A Landau-level droplet of four spin-polarized fermions at L = 13 with Gaussian repulsion: bounds from smaller clusters

Four spin-polarized fermions in the plane are restricted to one Landau level, with orbitals of angular momentum 0, 1, 2, … and total angular momentum L = 13, which leaves 11 states. A pair of relative angular momentum m (odd) has the energy V_m = (1/2)^m, as for a Gaussian potential in the lowest level. Bound the least interaction energy E.

Bounds are rounded outwards (lower ones down, upper ones up), the certificate's constant down, and the first term of each S(x) up. Gaps come from the printed numbers.

The energy is Σ V_m n_m, where n_m ≥ 0 is the mean number of pairs with that m, so conditions on the n_m bound it from below. The m of the 6 pairs sum to 4/2 times the part of L that isn't in the centre of mass, so Σ m n_m ≤ 4·13/2 = 26, a mean m ≤ 13/3. The optimum, on the convex hull of V_m, is n₃ = 2 and n₅ = 4, with V₃ = 1/8 and V₅ = 1/32, so E ≥ 2·(1/8) + 4·(1/32) → 0.37.

The guiding-centre structure factor at wave number √x is a mean square. Averaged over directions, that says S(x) = 2 exp(x/2) + Σ n_m L_m(x) ≥ 0, with Laguerre's L_m. With the first term rounded up, that optimum has S(0.8) ≈ 2.99 + 2·(−0.525) + 4·(−0.571) ≈ −0.3. Imposing it at 19 points up to x = 5 gives 0.45, at n₃ ≈ 3.18, n₅ ≈ 1.65 and n₇ ≈ 1.18 (rounded afterwards). The rounded certificate is V_m ≥ 0.3757 − 0.0414 m + 0.241 L_m(0.8) for m = 1, 3, …, 13, so E ≥ 6·0.3757 − 0.0414·26 − 0.241·2.99 ≥ 0.45.

Clusters give another bound. Let e_k(M) be the least energy of k particles with angular momentum M. Any k of the four have the same energy per pair as the whole, and a mean internal M ≤ 13(k − 1)/3, so the lower convex hull of e_k over all M ≤ 13 bounds that energy. Only M near the mean are listed, but the hull also takes in the others, bounded by diagonalization or by the hull for k − 1.
k = 3, mean M ≤ 26/3: for M = 4 to 13, e₃ ≥ 1.2187, 0.9199, 0.5332, 0.5332, 0.531, 0.2111, 0.2111, 0.2111, 0.0885, 0.0885. The one internal state at M = 6 has (9 V₁ + 30 V₃ + 9 V₅)/16. The hull rests on M = 6 and 9, so E ≥ (6/3)·[(1/9)·0.5332 + (8/9)·0.2111] ≥ 0.49.

From above, the best single configuration, in the orbitals 1, 3, 4, 5, has n₁, n₃, …, n₁₃ ≈ 1.91, 1.14, 1.47, 0.98, 0.49, 0, 0 and, from all its unrounded n_m, E ≤ 1.16. Diagonalization gives 1.46, 1.17, 1.66, 1.36, 0.35, 0.005, 0 and E ≤ 0.94.
bound | largest matrix | E ≥ | gap/0.94 | time
pairs | 1 | 0.37 | 61% | –
pairs and S(x) | 1 | 0.45 | 52% | <1 ms
k = 3 | 14 | 0.49 | 48% | 10 ms

For L = 10 to 15, the best of these methods, rerun at each L, put E in [0.92, 1.14], [0.78, 1.14], [0.63, 0.99], [0.49, 0.94], [0.39, 0.62], [0.34, 0.62].